A Delsarte–Yudin test of the axes through an eigenspace embedding of the affine polar graph VO⁺(4, 2) as a ground state of (1 − r²)² on ℝP⁵

N = 16 undirected axes in ℝ⁶ act as classical particles. Two at an angle θ have the distance r = sin θ. The energy E sums (1 − r²)² over all 120 pairs, and E₀ is its minimum. The candidate is the axes through the vertices of the affine polar graph VO⁺(4, 2), which is distance-regular with intersection array {9, 4; 1, 6}, projected on the eigenspace −3 of its adjacency matrix and normalized.

Bounds are rounded outwards (lower ones down, upper ones up).

A vertex has 9, 6 others at graph distances 1, 2. The eigenvalue equation for the inner products t_i at distance i reads 9t₁ = −3, 1 + 4t₁ + 4t₂ = −3t₁, so they are −1/3, 1/3. Their squares sum to 8/3 over all vertices, which confirms the dimension 16/(8/3) = 6. For axes these inner products are squared.

With t = cos²θ, a pair has f(t) = t². The zonal polynomials of ℝP⁵ are P₁ = (6t − 1)/5, P₂ = (80t² − 48t + 3)/35, P₃ = (112t³ − 120t² + 30t − 1)/21, … Decimals are calculated from unrounded values, and then rounded.
t | partners n | f | P₁ | P₂ | P₃
1/9 | 15 | 1/81 | −1/15 | −109/2835 | 733/15309
So E/N = ½ Σ n f = 5/54. The candidate's structure factors S_k = 1 + Σ n P_k are S₁ = 0, S₂ = 80/189, S₃ = 8768/5103, so it's a 1-design. Any configuration's S_k are sums of squares, and for h = Σ c_k P_k,
2E/N = 16c₀ − h(1) + Σ n (f − h) + Σ_(k≥1) c_k S_k.
A bound needs h ≤ f and c₁, c₂, … ≥ 0.

Equality needs h to touch f at the candidate's value of t, tangentially. That takes degree 1, which the design's strength covers. At t = 1/9, f = 1/81 and f′ = 2/9, so the tangent is h = 2/81 + (5/27) P₁. The slack f − h = (t − 1/9)² is nonnegative on [0, 1).

Hence E₀/N ≥ (16c₀ − h(1))/2 = (16 × 2/81 − 17/81)/2. Both slack sums vanish exactly on the candidate, so it is a ground state, and 0.0925925 ≤ E₀/N ≤ 0.0925926. Newton's products have no negative coefficient on P₁, P₂, …, so the proof works for every f with nonnegative derivatives: the candidate is universally optimal in Cohn and Kumar's sense.